Lattice gas on the square-kagome lattice, with V₁, V₂, V₄, W, ε_A and ε_B

The infinite square-kagome lattice has sites (−1,−1), (1,−1), (−1,1), (1,1) of type A and (3,0), (0,3) of type B, repeated with periods (6,0) and (0,6), with metric R² = x² + y². Each site has an occupation n = 0 or 1, and H = Σ V nᵢnⱼ + Σ W nᵢnⱼnₖ, counting each pair once, with couplings labelled by symmetry class. A particle also costs ε_A on type A and ε_B on type B. W acts on every image of the right triangle (1,−1), (−1,1), (1,1) (2/3 per site).

class | R² | example | pairs per site
1 | 4 | (−1,1) to (1,1), A–A | 2/3
2 | 5 | (1,1) to (3,0), A–B | 4/3
4 | 16 | (1,1) to (5,1), A–A | 2/3

Bound the least energy per site E₀ at each density θ from 0 to 1, for (V₁, V₂, V₄, W, ε_A, ε_B) = (6, 6, −2, −1, 0, 3), (8, 4, 2, −2, 3, 0), (10, 3, 2, 1, 0, 10), (5, 3, 1, 1, 3, 0) and (5, −3, 1, 1, 0, 2).

With spatial averages θ = ⟨n⟩, P = ⟨nᵢnⱼ⟩ and T = ⟨nᵢnⱼnₖ⟩, the energy per site is E = (2/3)V₁P₁ + (4/3)V₂P₂ + (2/3)V₄P₄ + (2/3)WT + (2/3)ε_A θ_A + (1/3)ε_B θ_B. An inequality that holds in every state of a small cluster can be averaged over all the cluster's symmetry images. That makes it a linear constraint on these moments in any configuration, periodic or not. Below, a, b, c, … are the values on a cluster's sites, in order, and brackets give the classes of their pairs. Coexisting domains of two structures attain the chord between their points (θ, E). Kanamori's method proves a chord to be E₀ by writing E minus the chord as a sum of nonnegative terms. Overall θ = (2θ_A + θ_B)/3.

For (6, 6, −2, −1, 0, 3), E = θ_B + 4P₁ + 8P₂ − (4/3)P₄ − (2/3)T. A search of periodic cells suggests these structures, with moments (θ_A, θ_B, P₁, P₂, P₄, T):
I: the empty lattice; (0, 0, 0, 0, 0, 0); θ = 0, E = 0
II: particles only where x + y ≡ 0 mod 4 (12-site cell); (1/2, 0, 0, 0, 1/2, 0); θ = 1/3, E = −2/3
III: particles on type A and vacancies on type B; (1, 0, 1, 0, 1, 1); θ = 2/3, E = 2
IV: the full lattice; (1, 1, 1, 1, 1, 1); θ = 1, E = 11

On the pair a (1,1), b (5,1) [types AA; in class 4], L₁ = ⟨b(1−a)⟩ = θ_A − P₄ ≥ 0.
On the right triangle a (1,−1), b (−1,1), c (1,1) [types AAA; ac, bc in class 1; abc in T], ⟨ac(1−b) + bc(1−a)⟩ = 2P₁ − 2T, so L₂ = P₁ − T ≥ 0.
Chord I–II is exact, as E + 2θ = (4/3)L₁ + (2/3)L₂ + (5/3)θ_B + (10/3)P₁ + 8P₂ ≥ 0.
On (1,−1), (3,0), (1,1) [types ABA; ac in class 1; ab, bc in 2], the integer N = a+b+c has ⟨N⟩ = 2θ_A + θ_B and ⟨N²⟩ = 2θ_A + θ_B + 2P₁ + 4P₂, so (N−1)(N−2) ≥ 0 gives L₃ = 1 − 2θ_A − θ_B + P₁ + 2P₂ ≥ 0.
Chord II–III is exact, as E − (8θ − 10/3) = (4/3)L₁ + (2/3)L₂ + (10/3)L₃ + (5/3)θ_B + (4/3)P₂ ≥ 0.
On (−1,1), (1,1) [types AA; in class 1], L₄ = ⟨(1−a)(1−b)⟩ = 1 − 2θ_A + P₁ ≥ 0.
On (3,0), (1,1) [types BA; in class 2], L₅ = ⟨(1−a)(1−b)⟩ = 1 − θ_A − θ_B + P₂ ≥ 0.
Chord III–IV is exact, as E − (27θ − 16) = (2/3)L₂ + (10/3)L₄ + 8L₅ + (10/3)(1 − θ_A) + (4/3)(1 − P₄) ≥ 0.

So at chemical potential μ the ground state has θ = 1/3 for −2 < μ < 8 and θ = 2/3 for 8 < μ < 27. A linear program at fixed θ also bounds E₀, starting from the range that the one-site moments leave each term alone (Fréchet's inequalities). The table gives its bound at the θ of II and III as larger clusters are admitted, and the worst gap there, relative to the 260/81 by which III beats a random arrangement with the same θ, which has E = 422/81.

θ | 1/3 | 2/3 | gap
each term alone (Fréchet) | −1 | 2 | 10%
plus L on ≤ 3 sites | −2/3 | 2 | 0

For (8, 4, 2, −2, 3, 0), E = 2θ_A + (16/3)P₁ + (16/3)P₂ + (4/3)P₄ − (4/3)T. The candidates are:
I: θ = 0, E = 0
V: vacancies on type A and particles on type B; (0, 1, 0, 0, 0, 0); θ = 1/3, E = 0
VI: vacancies only where x − y ≡ 1, 2 mod 3 (6-site cell); (1/2, 1, 0, 1/2, 0, 0); θ = 2/3, E = 11/3
IV: θ = 1, E = 38/3

Chord I–V is exact, as E = (4/3)L₂ + 2θ_A + 4P₁ + (16/3)P₂ + (4/3)P₄ ≥ 0.
Chord V–VI is exact, as E − (11θ − 11/3) = (4/3)L₂ + (8/3)L₃ + (1 − θ_B) + (4/3)P₁ + (4/3)P₄ ≥ 0.
On the sites of L₁, L₆ = ⟨(1−a)(1−b)⟩ = 1 − 2θ_A + P₄ ≥ 0.
Chord VI–IV is exact, as E − (27θ − 43/3) = (4/3)L₂ + 4L₄ + (16/3)L₅ + (4/3)L₆ + (11/3)(1 − θ_B) ≥ 0.
So θ = 1/3 for 0 < μ < 11 and θ = 2/3 for 11 < μ < 27. At θ = 2/3 the linear program's bound, with Fréchet's inequalities always kept, drops from 11/3 to 3 without L₂. No other single L matters there.

For (10, 3, 2, 1, 0, 10), E = (10/3)θ_B + (20/3)P₁ + 4P₂ + (4/3)P₄ + (2/3)T. The candidates are:
I: θ = 0, E = 0
VII: particles only where x + y ≡ 1, 2 mod 3 (6-site cell); (1/2, 0, 0, 0, 0, 0); θ = 1/3, E = 0
VI: θ = 2/3, E = 16/3
VIII: vacancies only where x + y ≡ 2 mod 3 (6-site cell); (3/4, 1, 1/2, 3/4, 1/2, 1/4); θ = 5/6, E = 21/2
IV: θ = 1, E = 16

Chord I–VII is exact, as E = (10/3)θ_B + (20/3)P₁ + 4P₂ + (4/3)P₄ + (2/3)T ≥ 0.
Chord VII–VI is exact, as E − (16θ − 16/3) = 2L₃ + (10/3)L₄ + (4/3)P₁ + (4/3)P₄ + (2/3)T ≥ 0.
On the square a (−1,−1), b (1,−1), c (−1,1), d (1,1) [types AAAA], add these lines, whose means follow the arrows:
  −(a + b + c + d) → −4θ_A
  abc + abd + acd + bcd → 4T
Over 2⁴ states the least sum is −2, so L₇ = 1 − 2θ_A + 2T ≥ 0.
Chord VI–VIII is exact, as E − (31θ − 46/3) = (20/3)L₄ + 4L₅ + (4/3)L₆ + (1/3)L₇ + 3(1 − θ_B) ≥ 0.
On the sites of L₂, L₈ = ⟨c(1−a)(1−b)⟩ = θ_A − 2P₁ + T ≥ 0.
Chord VIII–IV is exact, as E − (33θ − 17) = 8L₄ + 4L₅ + (4/3)L₆ + (2/3)L₈ + (11/3)(1 − θ_B) ≥ 0.
So θ = 1/3 for 0 < μ < 16, θ = 2/3 for 16 < μ < 31 and θ = 5/6 for 31 < μ < 33.

For (5, 3, 1, 1, 3, 0), E = 2θ_A + (10/3)P₁ + 4P₂ + (2/3)P₄ + (2/3)T. The candidates are:
I: θ = 0, E = 0
V: θ = 1/3, E = 0
VI: θ = 2/3, E = 3
VIII: θ = 5/6, E = 20/3
IV: θ = 1, E = 32/3

Chord I–V is exact, as E = 2θ_A + (10/3)P₁ + 4P₂ + (2/3)P₄ + (2/3)T ≥ 0.
Chord V–VI is exact, as E − (9θ − 3) = 2L₃ + (1 − θ_B) + (4/3)P₁ + (2/3)P₄ + (2/3)T ≥ 0.
Chord VI–VIII is exact, as E − (22θ − 35/3) = (10/3)L₄ + 4L₅ + (2/3)L₆ + (1/3)L₇ + (10/3)(1 − θ_B) ≥ 0.
Chord VIII–IV is exact, as E − (24θ − 40/3) = (14/3)L₄ + 4L₅ + (2/3)L₆ + (2/3)L₈ + 4(1 − θ_B) ≥ 0.
So θ = 1/3 for 0 < μ < 9, θ = 2/3 for 9 < μ < 22 and θ = 5/6 for 22 < μ < 24.

For (5, −3, 1, 1, 0, 2), E = (2/3)θ_B + (10/3)P₁ − 4P₂ + (2/3)P₄ + (2/3)T. The candidates are:
I: θ = 0, E = 0
VI: θ = 2/3, E = −4/3
VIII: θ = 5/6, E = −1/6
IV: θ = 1, E = 4/3

On the sites of L₅, L₉ = ⟨b(1−a)⟩ = θ_A − P₂ ≥ 0.
On the sites of L₃, (a−b+c)(a−b+c−1) ≥ 0 gives L₁₀ = θ_B + P₁ − 2P₂ ≥ 0.
Chord I–VI is exact, as E + 2θ = (4/3)L₉ + (4/3)L₁₀ + 2P₁ + (2/3)P₄ + (2/3)T ≥ 0.
Chord VI–VIII is exact, as E − (7θ − 6) = (10/3)L₄ + (2/3)L₆ + (1/3)L₇ + 4L₉ + (5/3)(1 − θ_B) ≥ 0.
Chord VIII–IV is exact, as E − (9θ − 23/3) = (14/3)L₄ + (2/3)L₆ + (2/3)L₈ + 4L₉ + (7/3)(1 − θ_B) ≥ 0.
So θ = 2/3 for −2 < μ < 7 and θ = 5/6 for 7 < μ < 9.

The searches whose results were kept took 0.5 s.